Entropy of the lattice gas with at most two particles to a bond on the square-centred square–octagon lattice

The infinite square-centred square–octagon lattice has sites A to E in each cell (x,y). The bonds are A–B, A–C, A–D, A–E(0,−1), B–C, B–D(−1,0), B–E, C–D, C–E, D–E and their translates, where a bare letter means cell 0. Each site holds n = 0 to 2 particles, and cᵢⱼ is 1 if nᵢ + nⱼ > 2 and otherwise 0. The Boltzmann weight has a factor (1 − cᵢⱼ) for each bond. Z sums these weights on a box of N sites with free boundaries. Bound p = lim (ln Z)/N, the entropy per site.

Bounds are rounded outwards (lower ones down, upper ones up). Gaps and percentages come from the printed numbers.

Give the states 0, 1, 2 independent probabilities (1/2, 1/2, 0) on every site, which breaks no exclusion. No state has an entropy above p, so p ≥ 0.6931.

Order the sites by y, then x, then letter, and write the weight as a product of one factor W per site, which depends on that site and on a few earlier ones, its shield. Summing over the last site turns its W into a number R(shield), and so on backwards, so each site multiplies Z by between min R and max R. Moving a positive factor from some sites in one W to their translates in another leaves p unchanged, and can make R more even. Each site is numbered 0, and its shield 1, 2, … is the first k of its list, but always includes those before the semicolon, with which it interacts.
A: E(0,−1); D(−1,0), E(1,−1), E(−1,0), E(2,−1), E(3,−1)
B: A, D(−1,0); E(1,−1), E(−1,0), E(2,−1), E(−2,0)
C: B, A; E(1,−1), E(−1,0), E(2,−1), E(−2,0)
D: C, A; B, E(1,−1), E(2,−1), E(−1,0)
E: D, C, B; E(−1,0), E(−2,0), E(1,−1)
States that break an exclusion within the shield cannot occur, and are left out.

With nothing moved, only the sites that interact with site 0 matter.
A: W = (1 − c₀₁), so R(0) = 3, R(1) = 2, R(2) = 1.
B: W = (1 − c₀₁)(1 − c₀₂), so R(00) = 3, R(01) = R(10) = R(11) = 2, and otherwise R = 1.
C: With the exclusion already obeyed on 1–2, W = (1 − c₀₁)(1 − c₀₂), so R(00) = 3, R(01) = R(10) = R(11) = 2, R(02) = R(20) = 1.
D: With the exclusion already obeyed on 1–2, W = (1 − c₀₁)(1 − c₀₂), so R(00) = 3, R(01) = R(10) = R(11) = 2, R(02) = R(20) = 1.
E: With the exclusion already obeyed on 1–2 and 2–3, W = (1 − c₀₁)(1 − c₀₂)(1 − c₀₃), so R(000) = 3, R(002) = R(020) = R(102) = R(200) = R(201) = R(202) = 1, and otherwise R = 2.
Hence 1 × 1 × 1 × 1 × 1 ≤ e^(5p) ≤ 3 × 3 × 3 × 3 × 3, and 0.000 ≤ p ≤ 1.099.

At k = 1, move factors from 3 of E to 0 of B; 1 of E to 0 of D; 1 of A to 0 of E; 2 of C to 0 of A; 1 of C to 0 of B; 2 of D to 0 of A; 1 of D to 0 of C and 2 of E to 0 of C.
A: W = (1 − c₀₁) · (7/6)^(n₁²) · (5/6)^(n₀²) · (4/5)^(n₀²), so R(0) = 1 + 0.6667 + 0.1975 ≈ 1.864, R(1) = 1.16667 + 0.77778 ≈ 1.944, R(2) = 1.853.
B: W = (1 − c₀₁)(1 − c₀₂) · (7/9)^n₀ · (5/6)^(n₀²), so R(00) = 1 + 0.648 + 0.292 = 1.940, R(01) = R(10) = R(11) = 1 + 0.648 = 1.648, and otherwise R = 1.000.
C: With the exclusion already obeyed on 1–2, W = (1 − c₀₁)(1 − c₀₂) · (6/5)^(n₁² + n₂²) · (4/5)^(n₀²) · (7/8)^(n₀²), so R(00) = 1 + 0.700 + 0.240 = 1.940, R(01) = R(10) = 1.200 + 0.840 = 2.040, R(02) = R(20) = 2.074, R(11) = 1.440 + 1.008 = 2.448.
D: With the exclusion already obeyed on 1–2, W = (1 − c₀₁)(1 − c₀₂) · (9/7)^(n₀ − n₀²) · (5/4)^(n₁² + n₂²), so R(00) = 2 + 49/81 = 211/81, R(01) = R(10) = 2×5/4 = 5/2, R(02) = R(20) = 625/256, R(11) = 2×25/16 = 25/8.
E: With the exclusion already obeyed on 1–2 and 2–3, W = (1 − c₀₁)(1 − c₀₂)(1 − c₀₃) · (9/7)^(−n₁ + n₁² + n₃) · (6/7)^(n₀²) · (8/7)^(n₂²), so R(000) = 2.397, R(001) = R(101) = 2.388, R(002) = R(102) = R(200) = 1.653, R(010) = R(110) = 2.122, R(011) = R(111) = 2.729, R(020) = 1.706, R(100) = 1.857, R(201) = 2.125, R(202) = 2.733.
Hence, rounding outwards, 1.852 × 1.000 × 1.940 × 625/256 × 1.653 ≤ e^(5p) ≤ 1.945 × 1.940 × 2.448 × 25/8 × 2.733, and 0.534 ≤ p ≤ 0.874.

Next, arbitrary moved factors are optimized for each side separately, the lower one by a local search. The upper bound is then the Markov entropy decomposition, which replaces the entropy per site by that of a site given its shield. Gaps are relative to Δ ≈ 0.727, the midpoint of the best bounds.
k | shield states | p ≥ | p ≤ | gap/Δ | time
1 | 38 | 0.716 | 0.750 | 4.7% | 0.2 s
2 | 44 | 0.720 | 0.739 | 2.6% | 0.2 s
3 | 97 | 0.7261 | 0.7275 | 0.19% | 0.2 s
4 | 237 | 0.72684 | 0.72695 | 0.015% | 0.3 s
5 | 711 | 0.726873 | 0.726893 | 0.0028% | 0.8 s
6 | 2,133 | 0.7268794 | 0.7268817 | 0.00032% | 8 s

The Bethe approximation, 0.7281, lies 0.17% of Δ above the best upper bound. At k = 4, the upper bound is 1.099 with nothing moved, 0.7709 with one-site factors, 0.73209 with pairs, 0.72696 with triples and 0.72695 with four-site factors, as with all factors.

The local distribution that attains the k = 6 upper bound has, uncertified, ⟨nᵢ⟩ = 0.489, against 0.500 in the product state. With an added weight w^(nᵢ) for each site, w = 500/501 gives p ≤ 0.7259043 and w = 501/500 gives p ≤ 0.7278599. As p is convex in ln w, with slope ⟨nᵢ⟩, chords to p ≥ 0.7268794 prove 0.4880 ≤ ⟨nᵢ⟩ ≤ 0.4908, averaged over sites.